Proving Temple's hypothesis for ¹A₁g, ³E₁u and ¹E₁u in He₆¹⁰⁺ (regular hexagon, R = 1.25 bohr)

Two electrons move in the continuum around fixed nuclei: He(1), He(2), He(3), He(4), He(5) and He(6) go round a regular hexagon of side R, where R = 1.25. In atomic units Ĥ = h₁ + h₂ + 1/r₁₂, with h = −∇²/2 − 2/r_He(1) − 2/r_He(2) − 2/r_He(3) − 2/r_He(4) − 2/r_He(5) − 2/r_He(6). Energies omit the nuclear repulsion, 6·4/1.25 + 6·4/2.165 + 3·4/2.5 ≈ 35.085. The point group is D6h, with He(1) at (1.25, 0, 0) and the others placed by symmetry. In each of the sectors ¹A₁g (totally symmetric), ³E₁u (transforming like x) and ¹E₁u, the levels are E₀ ≤ E₁ ≤ …, with each multiplet counted once. How much repulsion must a bound on E₁ keep for Temple's inequality to bound E₀?

Bounds are rounded outwards (lower ones and ρ down, upper ones up). Gaps and widths come from the printed numbers, and the gaps are rounded up.

For a normalized ψ of K symmetrized correlated Gaussians, λ = ⟨Ĥ⟩ is an upper bound and r = (Ĥ − λ)ψ is the residual. If λ < ρ ≤ E₁, then (Ĥ − E₀)(Ĥ − ρ) ≥ 0, which gives Temple's E₀ ≥ λ − ‖r‖²/(ρ − λ). Even with half its kinetic energy, h is certified to stay above −12.6. So with T the electrons' kinetic energy and any s > 0, Ĥ + c ≥ (T + s)/2 for c = 25.2 + s/2. Dividing the product by Ĥ + c discounts the residual's short wavelengths, and gives the weighted bound E₀ ≥ λ − μ(ρ + c)/(ρ − λ) for a certified μ ≥ 2⟨r|(T + s)⁻¹|r⟩. Both norms are rounded up far enough to cover the rounding of λ.

The states of h below −4.3 are counted by the eigenvalues above 1 of its Birman–Schwinger kernel. Expanding that in 1710 Sturmians, with a bound on the rest, shows that eigenvalue number 15 is at most 0.945, so there are only 14: 3×a₁g + 2×e₁u + e₂g + a₂u + b₁u + e₁g + b₂u. Gaussian orbitals |i⟩ approximate those. Bounds on their residuals prove h ≥ Σ eᵢ|i⟩⟨i| − 4.3(1 − P), where P projects on all 14. These are the main ones used below, with their radius about the centre of charge and their e:

orbital | √⟨r²⟩ | e
1a₁g | 1.16 | −8.855
1e₁u | 1.30 | −8.101
1e₂g | 1.42 | −6.918
1b₁u | 1.5 | −5.939
2a₁g | 1.4 | −5.854
1b₂u | 1.8 | −4.567
2e₁u | 2.0 | −4.485

Without repulsion a configuration has its bare energy, the sum of its e. A state with an electron outside P is only known to lie above −8.855 − 4.3 = −13.155, a ceiling on every bound from these orbitals. Bazley's projection restores part of the repulsion: by Cauchy–Schwarz, 1/r₁₂ is at least the operator that is (Q r₁₂ Q)⁻¹ on a set Q of configurations and 0 elsewhere, so that replacement lowers every level. A bound is set either by an eigenvalue of the matrix inside Q or by something left outside. Q starts from the lowest two configurations. Each later step adds the lowest one outside if that holds the bound down, and otherwise the one that gains most at that step. The first few give a certificate: with their bare energies D on a diagonal and a rounded matrix M ≥ Q r₁₂ Q, completing squares in D + M⁻¹ − x leaves as many negative ones as there are eigenvalues below x. That is done with the exact M⁻¹ and shown rounded, without terms under 0.0005, and rounding M and x can leave it a little below the table's row for the same configurations. The conclusions use each table's last row, and not these short certificates. Each table also shows how far below λ the two bounds on E₀ fall with that ρ, rounded up.

¹A₁g has 3·4/2 (a₁g⊗a₁g) + 2·3/2 (e₁u⊗e₁u) + 1·2/2 (e₂g⊗e₂g) + 1·2/2 (a₂u⊗a₂u) + 1·2/2 (b₁u⊗b₁u) + 1·2/2 (e₁g⊗e₁g) + 1·2/2 (b₂u⊗b₂u) = 14 configurations. With K = 128 (96 s), λ = −16.9441694, ‖r‖² = 0.118, s = 5, c = 27.7 and μ = 9.94×10⁻⁶.

added to Q | its bare energy | ρ set by | ρ | ρ − λ | Temple gap | weighted gap
nothing |  | (1e₁u)² | −16.202 | 0.7421694 | 0.159 | 0.0001540
(1a₁g)² | −8.855 − 8.855 = −17.710 | (1e₁u)² | −16.202 | 0.7421694 | 0.159 | 0.0001540
(1e₁u)² | −8.101 − 8.101 = −16.202 | Q's matrix | −15.483 | 1.4611694 | 0.0808 | 0.0000832
(1e₂g)² | −6.918 − 6.918 = −13.836 | Q's matrix | −15.429 | 1.5151694 | 0.0779 | 0.0000806
1e₁u 2e₁u | −8.101 − 4.485 = −12.586 | Q's matrix | −15.414 | 1.5301694 | 0.0772 | 0.0000799
(1b₁u)² | −5.939 − 5.939 = −11.878 | Q's matrix | −15.406 | 1.5381694 | 0.0768 | 0.0000795
(2a₁g)² | −5.854 − 5.854 = −11.708 | Q's matrix | −15.401 | 1.5431694 | 0.0765 | 0.0000793
all 14 |  | Q's matrix | −15.385 | 1.5591694 | 0.0757 | 0.0000786

Dropping the repulsion already gives ρ > λ. For the first three, with x = −15.431:

rows of M | rows of M⁻¹, to four decimals | diagonal of D + M⁻¹ − x
1.512  −0.506  −0.071 | 0.7527  0.2598  0.0942 | −1.5263
−0.506  1.632  −0.457 | 0.2598  0.7485  0.1972 | −0.0225
−0.071  −0.457  1.828 | 0.0942  0.1972  0.6000 | 2.1950

The quadratic form is about 2.195(v₃ + 0.043v₁ + 0.090v₂)² − 1.530(v₁ − 0.164v₂)² + 0.0011v₂². Outside Q nothing is below 1a₁g 2a₁g at −14.709, so E₁ ≥ −15.431, against the table's −15.429.

³E₁u has 3·2 (a₁g⊗e₁u) + 2·1 (e₁u⊗e₂g) + 1·1 (e₂g⊗b₁u) + 1·1 (e₂g⊗b₂u) + 1·1 (a₂u⊗e₁g) = 11 configurations. With K = 128 (94 s), λ = −16.402753, ‖r‖² = 0.227, s = 5, c = 27.7 and μ = 2.44×10⁻⁵.

added to Q | its bare energy | ρ set by | ρ | ρ − λ | Temple gap | weighted gap
nothing |  | 1e₁u 1e₂g | −15.019 | 1.383753 | 0.165 | 0.000224
1a₁g 1e₁u | −8.855 − 8.101 = −16.956 | 1e₁u 1e₂g | −15.019 | 1.383753 | 0.165 | 0.000224
1e₁u 1e₂g | −8.101 − 6.918 = −15.019 | Q's matrix | −14.440 | 1.962753 | 0.116 | 0.000165
1e₂g 1b₁u | −6.918 − 5.939 = −12.857 | Q's matrix | −14.424 | 1.978753 | 0.115 | 0.000164
1e₂g 1b₂u | −6.918 − 4.567 = −11.485 | Q's matrix | −14.412 | 1.990753 | 0.115 | 0.000163
1e₂g 2e₁u | −6.918 − 4.485 = −11.403 | Q's matrix | −14.408 | 1.994753 | 0.114 | 0.000163
2a₁g 2e₁u | −5.854 − 4.485 = −10.339 | Q's matrix | −14.407 | 1.995753 | 0.114 | 0.000163
all 11 |  | Q's matrix | −14.406 | 1.996753 | 0.114 | 0.000163

Dropping the repulsion already gives ρ > λ. For the first three, with x = −14.425:

rows of M | rows of M⁻¹, to four decimals | diagonal of D + M⁻¹ − x
1.966  −0.337  −0.028 | 0.5267  0.1033  0.0230 | −2.0043
−0.337  1.798  −0.360 | 0.1033  0.5948  0.0962 | 0.0008
−0.028  −0.360  2.255 | 0.0230  0.0962  0.4591 | 2.0271

The quadratic form is about 2.027(v₃ + 0.011v₁ + 0.047v₂)² − 2.005(v₁ − 0.051v₂)² + 0.0015v₂². Outside Q nothing is below 1e₁u 2a₁g at −13.955, so E₁ ≥ −14.425, against the table's −14.424.

¹E₁u has 3·2 (a₁g⊗e₁u) + 2·1 (e₁u⊗e₂g) + 1·1 (e₂g⊗b₁u) + 1·1 (e₂g⊗b₂u) + 1·1 (a₂u⊗e₁g) = 11 configurations. With K = 128 (95 s), λ = −16.007006, ‖r‖² = 0.231, s = 5, c = 27.7 and μ = 3.91×10⁻⁵.

added to Q | its bare energy | ρ set by | ρ | ρ − λ | Temple gap | weighted gap
nothing |  | 1e₁u 1e₂g | −15.019 | 0.988006 | 0.234 | 0.000502
1a₁g 1e₁u | −8.855 − 8.101 = −16.956 | 1e₁u 1e₂g | −15.019 | 0.988006 | 0.234 | 0.000502
1e₁u 1e₂g | −8.101 − 6.918 = −15.019 | Q's matrix | −14.361 | 1.646006 | 0.141 | 0.000317
1e₂g 1b₁u | −6.918 − 5.939 = −12.857 | Q's matrix | −14.319 | 1.688006 | 0.137 | 0.000310
1e₂g 1b₂u | −6.918 − 4.567 = −11.485 | Q's matrix | −14.310 | 1.697006 | 0.137 | 0.000309
1e₁u 2a₁g | −8.101 − 5.854 = −13.955 | Q's matrix | −14.305 | 1.702006 | 0.136 | 0.000308
1e₂g 2e₁u | −6.918 − 4.485 = −11.403 | Q's matrix | −14.301 | 1.706006 | 0.136 | 0.000308
all 11 |  | Q's matrix | −14.297 | 1.710006 | 0.136 | 0.000307

Dropping the repulsion already gives ρ > λ. For the first three, with x = −14.32:

rows of M | rows of M⁻¹, to four decimals | diagonal of D + M⁻¹ − x
1.250  −0.449  −0.064 | 0.8971  0.2553  0.1060 | −1.7389
−0.449  1.752  −0.419 | 0.2553  0.6829  0.1951 | −0.0161
−0.064  −0.419  1.550 | 0.1060  0.1951  0.7023 | 2.1653

The quadratic form is about 2.165(v₃ + 0.049v₁ + 0.090v₂)² − 1.744(v₁ − 0.141v₂)² + 0.0009v₂². Outside Q nothing is below 1e₁u 2a₁g at −13.955, so E₁ ≥ −14.32, against the table's −14.319.

Below, E₀ is enclosed by λ and the smallest gap. Separate Ritz calculations bound E₁ from above. The width of E₀'s enclosure is given relative to the ionization energy (the ion's ground energy, from a separate trial function, less this level's upper bound: −8.854 + 16.944 = 8.090 for ¹A₁g, −8.854 + 16.402 = 7.548 for ³E₁u, −8.854 + 16.007 = 7.153 for ¹E₁u).

sector | leading configurations of E₀ → E₁ (uncertified) | E₀ | width | E₁ | E₁ − E₀
¹A₁g | (1a₁g)² (95%) → (1e₁u)² (92%) | [−16.9442480, −16.9441694] | 0.00097% | [−15.385, −15.300] | [1.559, 1.645]
³E₁u | 1a₁g 1e₁u (over 99%) → 1e₁u 1e₂g (99%) | [−16.402916, −16.402753] | 0.0022% | [−14.406, −14.363] | [1.996, 2.040]
¹E₁u | 1a₁g 1e₁u (95%) → 1e₁u 1e₂g (91%) | [−16.007313, −16.007006] | 0.0043% | [−14.297, −14.168] | [1.710, 1.840]

The lowest triplet is ³E₁u, as the same methods give ³A₂g ≥ −15.594, ³E₂g ≥ −15.172, ³B₁u ≥ −14.567 and at least −14.556 in every other sector.